Order of two Bloch levels at Γ in a hexagonal lattice with space group P6̄m2

A particle in the infinite continuum has H = −∇² + V, with

V = 0.2 C₁ + 0.1 C₂
C₁ = [cos x + cos y + cos(x − y)] cos z
C₂ = [sin x − sin y − sin(x − y)] cos z

The coordinates are the phases bᵢ·r of the cell's reciprocal basis, so ∇² = ∂x² + ∂x∂y + ∂y² + 0.25∂z², with energies in units of ħ²b₁²/2m. Reciprocal vectors G = (h, j, l) have integer entries, and |G|² = h² + hj + j² + 0.25l².

At Bloch vector k = (0, 0, 0), sector A is even under (x, y, z) → (−x + y, y, z) and (−y, −x, −z). Sector B is even under (−x + y, y, z), and odd under (−y, x − y, −z). Bound their lowest levels, E_A and E_B, and Δ = E_B − E_A.

Bounds are rounded outwards (lower ones down, upper ones up). Percentages, and bounds on Δ for this V, come from the printed numbers.

Term by term V ≥ −(0.2×3 + 0.1×3) = −0.9, and subdividing the cell proves V ≥ v = −0.601.

Sector A has symmetrized waves of kinetic energy 0, 0.25, 1, …, of which 14 are needed.

function | kinetic energy t | mean square
f₁ = 1 | 0 | 1
f₂ = cos x + cos y + cos(x − y) | 1 | 3/2
f₃ = sin x − sin y − sin(x − y) | 1 | 3/2
f₄ = cos 2z | 1 | 1/2
f₅ = [cos x + cos y + cos(x − y)] cos z | 1.25 | 3/4
f₆ = [sin x − sin y − sin(x − y)] cos z | 1.25 | 3/4
f₇ = [cos x + cos y + cos(x − y)] cos 2z | 2 | 3/4
f₈ = [sin x − sin y − sin(x − y)] cos 2z | 2 | 3/4
f₉ = cos(2x − y) + cos(x − 2y) + cos(x + y) | 3 | 3/2
f₁₀ = cos 2x + cos 2y + cos(2x − 2y) | 4 | 3/2
f₁₁ = sin 2x − sin 2y − sin(2x − 2y) | 4 | 3/2
f₁₂ = [cos(2x − y) + cos(x − 2y) + cos(x + y)] cos 2z | 4 | 3/4
f₁₃ = [cos 2x + cos 2y + cos(2x − 2y)] cos 2z | 5 | 3/4
f₁₄ = [sin 2x − sin 2y − sin(2x − 2y)] cos 2z | 5 | 3/4

C₁f₁ = f₅
C₂f₁ = f₆
Vf₁ = 0.2 f₅ + 0.1 f₆
C₁f₅ = (3/4) f₁ + (1/2) f₂ + (3/4) f₄ + (1/2) f₇ + (1/2) f₉ + (1/4) f₁₀ + (1/2) f₁₂ + (1/4) f₁₃
C₂f₅ = −(1/2) f₃ − (1/2) f₈ + (1/4) f₁₁ + (1/4) f₁₄
Vf₅ = 0.15 f₁ + 0.1 f₂ − 0.05 f₃ + 0.15 f₄ + 0.1 f₇ − 0.05 f₈ + 0.1 f₉ + 0.05 f₁₀ + 0.025 f₁₁ + 0.1 f₁₂ + 0.05 f₁₃ + 0.025 f₁₄

So f₁ has energy θ = 0, and squared couplings (after normalization) w₅ = 0.2²×(3/4) = 0.03 and w₆ = 0.1²×(3/4) = 0.0075. Orthogonal to f₁ and f₅, H ≥ t + v ≥ 0.25 − 0.601 = −0.351. So E = −0.352 is a lower bound if the Schur complement of H − E on f₁ and f₅ is nonnegative. Each other function lowers that by at most the product of its couplings over t + v − E, which leaves [[a, b], [b, c]], with
a = 0.352 − 0.0075/1.001 ≥ 0.3445
c = 1.2015 − 0.03/0.751 − 0.009375/1.751 − 0.015/2.751 − 0.0121875/3.751 − (3/1280)/4.751 ≥ 1.147
b = 0.15
As a > 0 and ac ≥ b², E_A ≥ −0.352. From above, f₁ + u f₅ has energy (0.3 u + 0.9375 u²)/(1 + 0.75 u²), and u = −0.16 gives E_A ≤ −0.023.

Sector B starts at t = 0.25, 1, 1.25, …, of which 14 are needed.

function | t | mean square
g₁ = sin z | 0.25 | 1/2
g₂ = [sin x − sin y − sin(x − y)] sin z | 1.25 | 3/4
g₃ = [cos x + cos y + cos(x − y)] sin z | 1.25 | 3/4
g₄ = [sin x − sin y − sin(x − y)] sin 2z | 2 | 3/4
g₅ = [cos x + cos y + cos(x − y)] sin 2z | 2 | 3/4
g₆ = sin 3z | 2.25 | 1/2
g₇ = [cos(2x − y) + cos(x − 2y) + cos(x + y)] sin z | 3.25 | 3/4
g₈ = [sin x − sin y − sin(x − y)] sin 3z | 3.25 | 3/4
g₉ = [cos x + cos y + cos(x − y)] sin 3z | 3.25 | 3/4
g₁₀ = [sin 2x − sin 2y − sin(2x − 2y)] sin z | 4.25 | 3/4
g₁₁ = [cos 2x + cos 2y + cos(2x − 2y)] sin z | 4.25 | 3/4
g₁₂ = [cos(2x − y) + cos(x − 2y) + cos(x + y)] sin 3z | 5.25 | 3/4
g₁₃ = [sin 2x − sin 2y − sin(2x − 2y)] sin 3z | 6.25 | 3/4
g₁₄ = [cos 2x + cos 2y + cos(2x − 2y)] sin 3z | 6.25 | 3/4

C₁g₁ = (1/2) g₅
C₂g₁ = (1/2) g₄
Vg₁ = 0.05 g₄ + 0.1 g₅
C₁g₅ = (3/4) g₁ + (1/2) g₃ + (3/4) g₆ + (1/2) g₇ + (1/2) g₉ + (1/4) g₁₁ + (1/2) g₁₂ + (1/4) g₁₄
C₂g₅ = −(1/2) g₂ − (1/2) g₈ + (1/4) g₁₀ + (1/4) g₁₃
Vg₅ = 0.15 g₁ − 0.05 g₂ + 0.1 g₃ + 0.15 g₆ + 0.1 g₇ − 0.05 g₈ + 0.1 g₉ + 0.025 g₁₀ + 0.05 g₁₁ + 0.1 g₁₂ + 0.025 g₁₃ + 0.05 g₁₄

Here θ = 0.25, and w₄ = 0.05²×(3/2) = 0.00375 and w₅ = 0.1²×(3/2) = 0.015. Keeping g₁ and g₅, with E = 0.2379 below 1 − 0.601:
a = 0.0121 − 0.00375/1.1611 ≥ 0.00887
c = 2.64315 − 0.01875/0.4111 − 0.0225/1.4111 − 0.03375/2.4111 − 0.0046875/3.4111 − 0.015/4.4111 − 0.0046875/5.4111 ≥ 2.56195
b = 0.15
As a > 0 and ac ≥ b², E_B ≥ 0.2379. From above, g₁ + u g₅ has energy (0.25 + 0.3 u + 3 u²)/(1 + 1.5 u²), and u = −0.057 gives E_B ≤ 0.2415.

So far 0.2609 ≤ Δ ≤ 0.5935, which already puts A lower. Now let P project on a sector's n functions of least kinetic energy, listed above or not. Ritz's upper bound ignores the rest. Schur's lower bound keeps the couplings to them, but lowers V to −0.601 among them. Aronszajn's lowers W = V + 0.601 ≥ 0 to WP(PWP)⁻¹PW, and also bounds the second level, which Temple's inequality needs.

sector | n | Ritz (upper) | Schur | Aronszajn | Temple | (upper − best lower)/splitting | time
A | 1 | 0.00 | −0.36 | −0.36 | no bound | 133% | 5 ms
A | 5 | 0.000 | −0.057 | −0.048 | −0.202 | 18% | 5 ms
A | 11 | −0.03064 | −0.03081 | −0.03081 | −0.03321 | 0.063% | 5 ms
A | 25 | −0.03078696 | −0.03078765 | −0.03078764 | −0.03080723 | 0.00025% | 6 ms
B | 1 | 0.250 | 0.233 | 0.234 | 0.124 | 5.9% | 5 ms
B | 4 | 0.250 | 0.233 | 0.234 | 0.222 | 5.9% | 3 ms
B | 10 | 0.239167 | 0.239139 | 0.239139 | 0.238994 | 0.010% | 4 ms
B | 22 | 0.23914268 | 0.23914261 | 0.23914261 | 0.23914200 | 2.6×10⁻⁵% | 5 ms

Hence 0.26992957 ≤ Δ ≤ 0.26993032, and A is lower. Among all the levels at this k (uncertified), E_A is band 1 and E_B is band 3.

First-order perturbation theory gives Δ = 0.25. Second order gives 0 − 0.0375/1.25 ≈ −0.030000 for A, which is provably too high, by about 0.29% of |Δ|. For B it gives 0.25 − 0.01875/1.75 ≈ 0.239286, which is provably too high, by about 0.053% of |Δ|.

By Hellmann–Feynman, ⟨C⟩ is a level's slope in that term's amplitude. Every term has mean 0 in f₁ and g₁. The means in the converged states are uncertified, and the last column is proved.

term | mean in state A | in state B | Δ without the term
C₁ | −0.25 | −0.09 | [0.253, 0.254]
C₂ | −0.13 | −0.04 | [0.265, 0.266]